The scattering length of the potential erfc(r) in the s wave, bounded by its Born series

In the continuum in three dimensions, H = −∇² + g v(r) (ħ = 1, mass ½), with v(r) = erfc(r). At zero energy and ℓ = 0 the radial function R approaches 1 − a/r. How tightly do N Born terms confine a at g = 150 and g = −4.4, and what changes with ℓ = 1?

Bounds are rounded outwards (lower ones down, upper ones up), as is the limit on the eigenvalues x, but coefficients in formulas go to the nearest. Percentages, except shares of μ, come from the printed numbers.

In the Born series a = m₀g − m₁g² + m₂g³ − …, each order inserts v and the zero-energy Green function 1/max(r, s) once more. Piecewise Taylor polynomials enclose these nested integrals in 0.2 s:

m₀ = ∫ r² v dr ≈ 0.1880632
m₁ ≈ 0.03210440, m₂ ≈ 0.005789410, m₃ ≈ 0.001051288, m₄ ≈ 0.0001911015, m₅ ≈ 0.00003474395, m₆ ≈ 6.316928×10⁻⁶

These are moments of a positive measure μ on the eigenvalues x of the Birman–Schwinger kernel K = √v (−∇²)⁻¹ √v, and a = ∫ g dμ/(1 + gx). Here Tr K ≈ 0.25000 and Tr K² ≈ 0.034155, which exceeds each x², so 0 < x < 1/5.4. For g > −5.4, Jensen's inequality for dμ shows that 0.188063g/(1 + 0.170711g) is below a for repulsion and above it for attraction. For x dμ it gives a ≤ 0.188063g − 0.0321044g²/(1 + 0.180331g). For (1 − 5.4x)dμ, whose mean is (m₁ − 5.4m₂)/(m₀ − 5.4m₁) ≈ 0.0572524, it gives a ≥ 0.0212777g/(1 + 0.0572524g) + 0.166785g/(1 + 5g/27). With m₀m₂ − m₁² ≈ 0.000058083, m₀m₃ − m₁m₂ ≈ 0.000011843 and m₁m₃ − m₂² ≈ 2.3369×10⁻⁷, the two-point Gauss rule sharpens the first formula to (0.188063g + 0.00624151g²)/(1 + 0.203899g + 0.00402335g²). Decimals are shown rounded, while these formulas, the Born sums and the bounds use unrounded ones. The tables use such rules for N moments, fixing nodes at the ends of the range as needed (Radau, Lobatto), and gaps are relative to a as found by direct integration.

At g = 150 the series diverges, its radius being below m₀/m₁ ≈ 5.858:
N | Born sum | lower | upper | gap
1 | 28.21 | 0.98 | 28.3 | 1860%
2 | −694.1 | 1.06 | 3.11 | 139%
3 | 18850 | 1.20 | 2.46 | 86%
4 | −513400 | 1.381 | 2.25 | 59%
5 | 1.400×10⁷ | 1.388 | 1.545 | 11%
6 | −3.818×10⁸ | 1.459 | 1.539 | 5.4%
7 | 1.041×10¹⁰ | 1.459 | 1.4746 | 1.1%
Direct integration (uncertified) gives 1.4698, so the upper bound has 90% of the slack at N = 4.

At g = −4.4 the sector has no bound state, since 4.4 < 5.4:
N | Born sum | lower | upper | gap
1 | −0.8275 | −4.47 | −0.82 | 93%
2 | −1.449 | −4.19 | −3.32 | 22%
3 | −1.942 | −4.09 | −3.836 | 6.5%
4 | −2.336 | −4.010 | −3.9097 | 2.6%
5 | −2.651 | −3.9196 | −3.911756 | 0.20%
6 | −2.903 | −3.91217 | −3.9118360 | 0.0085%
Direct integration (uncertified) gives −3.9118372, so the four-term sum misses by 40% and the Gauss rule by 0.055%.

With ℓ = 1, R approaches r − a/r²:
m₀ = ∫ r⁴ v dr/3 ≈ 0.07522528
m₁ ≈ 0.001986670, m₂ ≈ 0.00007032984, m₃ ≈ 2.673591×10⁻⁶
Now Tr K ≈ 0.083333 and Tr K² ≈ 0.0018512, so 0 < x < 1/23. For g > −23, 0.0414453g/(1 + 0.0124978g) + 0.0337800g/(1 + g/23) ≤ a ≤ 0.0752253g − 0.00198667g²/(1 + 0.0354009g). At g = 150 that is 2.83 ≤ a ≤ 4.20, around the integrated 3.32, a gap of 41% instead of 86%. The Gauss rule (0.0752253g + 0.00145064g²)/(1 + 0.0456935g + 0.000271825g²) gives a ≥ 3.14. Numerically, the largest x is 1/25.44 instead of 1/5.500, and its share of μ 57% instead of 93%.